33 electrons with spin and two valleys in a two-dimensional parabolic dot

N = 33 electrons with spin and two valleys have H = Σ½(pᵢ² + rᵢ²) + ΣV(rᵢⱼ) on ℝ², in oscillator units, with V = 1/r for each of 528 pair distances r. E is the ground-state energy.

Bounds are rounded outwards (lower ones down, upper ones up), and the constants in the Onsager bound in the safe direction. Gaps come from the printed numbers.

Filling shells gives 4 × 1 + 8 × 2 + 12 × 3 + 9 × 4 = 92 for V = 0, of which 91 is internal. Keeping fractions x of the internal kinetic energy and y of the trap leaves 91√(xy).

Tangent: convexity in r² gives 1/r ≥ 3/(2 × 3.5) − r²/(2 × 3.5³). Over 528 pairs that uses 33 × 1/3.5³ = 0.76968 of the trap, so E ≥ 1 + 91√0.23032 + 792/3.5, at least 270.95.

Pairs: give them 0.4 of the kinetic energy and 0.88 of the trap, as 0.8p²/33 + 0.88r²/66 + 1/r each. Its levels are certified to be at least 0.4791 if even and 0.4813 if odd, and the Young diagram [4⁸,1] allows the most even pairs, (528 − 72)/2 = 228. So E ≥ 1 + 91√(0.6 × 0.12) + 228 × 0.4791 + 300 × 0.4813 ≥ 279.04. Giving them everything, as Hall and Post do, yields 277.26.

Onsager: centre a countercharge 33 on the centre of mass, ρ = 0, with surface density ∝ √(4.55² − ρ²). In the plane its potential is at least 24.75π(1 − ρ²/41.405)/4.55, and its self-energy is 326.7π/4.55. Spreading each electron on a sphere of radius 4.55/√99 costs at most √99/4.55. As field energy is positive, ΣV + 0.82546 × ½Σρᵢ² ≥ 1 × (338.359 − 72.164) up to rounding, so E ≥ 1 + 91√0.17454 + 266.195, at least 305.21.

From above, average the C(16, 9) determinants of least quanta at internal frequency Ω. By relative quanta q, with 1/r in units of √(πΩ/2):
q | pairs | ⟨1/r⟩ | product
0 | 2997/32 | 1 | 93.656
1 | 5475/32 | 1/2 | 85.547
2 | 90 | 1/2 | 45.000
3 | 1683/16 | 3/8 | 39.445
4 | 1197/32 | 3/8 | 14.027
5 | 855/32 | 5/16 | 8.350
6 | 63/16 | 5/16 | 1.230
The sum is 287.255, so the energy is 1 + 45.5(Ω + 1/Ω) + 360.021√Ω, and Ω = 0.36 gives E ≤ 359.79.

Relative to the shift 359.79 − 92, the gaps are 33% for the tangent, 30% for pairs and 20% for Onsager, so 305.21 ≤ E ≤ 359.79.

For other N:
N | free | tangent point | tangent bound | radius | Onsager | Ω | upper
16 | 32 | 2.8 | 81.42 | 3.7 | 84.53 | 0.41 | 106.93
32 | 88 | 3.45 | 257.52 | 4.5 | 289.16 | 0.37 | 341.77
34 | 96 | 3.5 | 284.65 | 4.6 | 321.58 | 0.36 | 378.14
66 | 256 | 4.3 | 854.35 | 5.65 | 1021.22 | 0.32 | 1147.07